Spectral gap of a quantum graph with 13 vertices and 14 wires

The wires are AB, BC, CD, CF, EK, FG, FI, HL, IM of length 1; BE, DF, DJ, EH, HI of length 3. The Hamiltonian is −d²/dx², with ψ continuous and outgoing slopes that add up to zero at each vertex, so λ₁ = 0. Bound the gap λ₂. How far does it rise when two vertices are merged?

Bounds are rounded outwards (lower ones down, upper ones up). Percentages and ratios come from the printed bounds.

Cutting AB, DJ, EK, FG, HL or IM disconnects the graph, so rearrangement compares it only with an interval of the same length 24 (Nicaise): λ₂ ≥ π²/576 ≥ 0.0171.

From above, take ψ linear on each wire, with A = 0, B = 0, C = 1, D = 2, E = −3, F = 1, G = 1, H = −3, I = 0, J = 4, K = −3, L = −3, M = 0.

wire | ℓ | ∫ψ′² | ∫ψ | ∫ψ²
AB | 1 | 0 | 0 | 0
BC | 1 | 1 | 1/2 | 1/3
BE | 3 | 3 | −9/2 | 9
CD | 1 | 1 | 3/2 | 7/3
CF | 1 | 0 | 1 | 1
DF | 3 | 1/3 | 9/2 | 7
DJ | 3 | 4/3 | 9 | 28
EH | 3 | 0 | −9 | 27
EK | 1 | 0 | −3 | 9
FG | 1 | 0 | 1 | 1
FI | 1 | 1 | 1/2 | 1/3
HI | 3 | 3 | −9/2 | 9
HL | 1 | 0 | −3 | 9
IM | 1 | 0 | 0 | 0
all | 24 | 32/3 | −6 | 103

With its mean removed, λ₂ ≤ (32/3)/(103 − (−6)²/24) = 64/609 ≤ 0.1051.

On all such functions, ∫ψ′² − 0.102∫ψ² has the diagonal (0.966, 2.163, 2.898, 1.429, 1.429, 3.129, 0.966, 1.429, 2.163, 0.2313, 0.966, 0.966, 0.966) and the off-diagonals −1.017 for ℓ = 1 and −0.3843 for ℓ = 3. Of its pivots 0.966, 1.09, 1.95, 0.899, 1.19, 1.55, 0.299, 1.27, −0.318, 2.52, 0.200, 0.021, 0.468, one is negative, so these functions' gap exceeds 0.102. The rest of a general ψ vanishes at the vertices, adds its energy without a cross term, and costs at least π²/9. By Cauchy–Schwarz, 1/λ₂ ≤ 1/0.102 + 9/π², so λ₂ ≥ 0.09332. Dividing the wires into equal elements, the same two arguments give:

length | nodes | lower | upper | width/upper | time
1 | 23 | 0.09770 | 0.09868 | 0.99% | 2 ms
1/2 | 47 | 0.09783 | 0.09808 | 0.25% | 3 ms
1/4 | 95 | 0.097865 | 0.097927 | 0.063% | 6 ms
1/8 | 191 | 0.097873 | 0.097889 | 0.016% | 20 ms

On a wire of length ℓ, a solution of energy k² is fixed by its end values, which allows an exact count. The number of levels below k² is Σ⌊kℓ/π⌋ plus the number of negative Gaussian pivots of the vertex matrix with diagonal Σ cot kℓ and off-diagonals −1/sin kℓ.

Here every kℓ is below π, so only the pivots count.

k | pivots, A to M | count
0.31285 | 3.09, 3.50, 6.26, 2.87, 3.78, 4.95, 0.959, 4.05, −1.02, 8.17, 0.617, 0.0024, 0.038 | 1
0.31286 | 3.09, 3.50, 6.26, 2.87, 3.78, 4.95, 0.959, 4.05, −1.02, 8.16, 0.617, 0.0022, −0.151 | 2

The count alone gives 0.0978751 ≤ λ₂ ≤ 0.0978814, and its lower bound is 5.7 times the first one.

Merging is one constraint, so the new gap lies between λ₂ and λ₃. The same count gives λ₃ ≤ 0.1985, and is repeated for eight of the 78 pairs, starting where the trial ψ differs most.

merged | trial ψ at its vertices | new λ₂ ≥ | new λ₂ ≤ | change of midpoint
E with J | −3, 4 | 0.17382 | 0.17383 | +78%
C with H | 1, −3 | 0.14918 | 0.14919 | +52%
I with J | 0, 4 | 0.11898 | 0.11899 | +22%
E with I | −3, 0 | 0.11270 | 0.11271 | +15%
B with D | 0, 2 | 0.11830 | 0.11831 | +21%
C with I | 1, 0 | 0.10456 | 0.10457 | +6.8%
B with I | 0, 0 | 0.097992 | 0.097993 | +0.12%
K with L | −3, −3 | 0.097896 | 0.097897 | +0.02%

Among these, the largest rise is 78%, for E with J.